Bound states of a network with seven attractive vertices and four leads

The wires are AB, AC, CD, DG, FG, HK, IJ, JL, JM, LM of length 1; AL, BE, CH, DF, GH, GI of length 2. Half-infinite leads start at B, C, E and I. A continuous ψ has the energy ∫ψ′² + Σαψ(vertex)², with α = −1 at A, B, D, E, F, L and M; α = 0 at G, H and K; α = 2 at C, I and J. Count the levels λ = −κ² below the continuum, and bound them.

Bounds on λ and κ are rounded outwards (lower ones down, upper ones up), and for the supersolution κ coth κℓ is rounded down and κ/sinh κℓ up. Percentages and factors come from the printed bounds, and are rounded up.

For given vertex values, named after the vertices, the least energy is approached with ψ linear on the wires and nearly constant on the leads:

3A²/2 + B²/2 + 9C²/2 + 3D²/2 − E²/2 + F²/2 + 3G² + 2H² + 7I²/2 + 5J² + K² + 3L²/2 + M² − 2AB − 2AC − AL − BE − 2CD − CH − DF − 2DG − 2FG − GH − GI − 2HK − 2IJ − 2JL − 2JM − 2LM
= −(1/2)(E + B)² + (B − A)² + (K − H)² + (1/2)(A − 2C − L)² + (1/2)(F − D − 2G)² + (D − C − 2G)² + (H − C/2 − G/2)² + (5/4)(C − 9G/5 − 4L/5)² − (73/10)(G + 5I/73 + 18L/73)² + (258/73)(I − 73J/258 + 3L/86)² + (1217/258)(J − 249L/1217 − 258M/1217)² + (538/1217)(L − 733M/269)² − (671/269)M².

With three negative squares, there are exactly three negative levels.

Cutting every wire at its midpoint lowers all levels, and forcing ψ = 0 at a vertex's neighbours raises the lowest. Either way, each attractive vertex is left at the centre of a star, whose κ solves one equation.

vertex | cut star | pinned star
A, D, L | κ[2 tanh(κ/2) + tanh(κ)] = 1, κ ≤ 0.745 | unbound: Σ1/ℓ = 5/2 ≥ 1
B | κ[1 + tanh(κ/2) + tanh(κ)] = 1, κ ≤ 0.562 | unbound: Σ1/ℓ = 3/2 ≥ 1
E | κ[1 + tanh(κ)] = 1, κ ≤ 0.64 | κ[1 + coth(2κ)] = 1, κ ≥ 0.398
F | κ[tanh(κ/2) + tanh(κ)] = 1, κ ≤ 0.888 | unbound: Σ1/ℓ = 3/2 ≥ 1
M | κ[2 tanh(κ/2)] = 1, κ ≤ 1.044 | unbound: Σ1/ℓ = 2 ≥ 1

So −1.09 ≤ λ₁ ≤ −0.158.

For given vertex values, the least energy plus κ²∫ψ² is a quadratic form. Its matrix Q has the diagonal α + κ×(leads) + Σκ coth κℓ and the off-diagonals −κ/sinh κℓ. At κ = 0.57, (κ coth κℓ, κ/sinh κℓ) is (1.106, 0.948) for ℓ = 1; (0.699, 0.407) for ℓ = 2. Rounded down and applied to (25, 33, 7, 11, 50, 15, 8, 4, 3, 10, 4, 24, 27), Q gives

A: 1.911×25 − 0.948×(33 + 7) − 0.407×24 = 0.087
B: 1.375×33 − 0.948×25 − 0.407×50 = 1.325
C: 5.481×7 − 0.948×(25 + 11) − 0.407×4 = 2.611
D: 1.911×11 − 0.948×(7 + 8) − 0.407×15 = 0.696
E: 0.269×50 − 0.407×33 = 0.019
F: 0.805×15 − 0.407×11 − 0.948×8 = 0.014
G: 3.610×8 − 0.948×(11 + 15) − 0.407×(4 + 3) = 1.383
H: 2.504×4 − 0.407×(7 + 8) − 0.948×4 = 0.119
I: 4.375×3 − 0.407×8 − 0.948×10 = 0.389
J: 5.318×10 − 0.948×(3 + 24 + 27) = 1.988
K: 1.106×4 − 0.948×4 = 0.632
L: 1.911×24 − 0.407×25 − 0.948×(10 + 27) = 0.613
M: 1.212×27 − 0.948×(10 + 24) = 0.492

Such a positive vector with no negative row (a supersolution) makes Q positive semidefinite, so λ₁ ≥ −0.3249. In general Q has one negative pivot for each level below −κ². Take the pivots from A to M.

At κ = 0.559 they are 1.90, 0.878, 4.72, 1.71, 0.050, 0.694, 1.03, 2.19, 4.17, 5.09, 0.688, 1.25, 0.0068, and at 0.558 the negative one is M's −0.015, so −0.3125 ≤ λ₁ ≤ −0.3113.
At κ = 0.467 they are 1.78, 0.654, 4.31, 1.56, −0.215, 0.591, 0.286, 1.31, 3.02, 4.91, 0.237, 1.46, 0.0027, and at 0.466 the negative ones are E's −0.22 and M's −0.038, so −0.21809 ≤ λ₂ ≤ −0.21715.
At κ = 0.423 they are 1.73, 0.552, 4.07, 1.50, −0.377, 0.543, −0.159, 4.25, 4.75, 4.98, 0.808, 1.45, 0.0023, and at 0.422 the negative ones are E's −0.38, G's −0.17 and M's −0.00030, so −0.17893 ≤ λ₃ ≤ −0.17808.

Against those upper bounds, κ² of the deepest cut stars overstates the binding energies by at most a factor of 3.6, a factor of 3.7 and a factor of 3.2, and the supersolution, with κ set just above the numerical ground state's, overstates the first by at most 4.4%.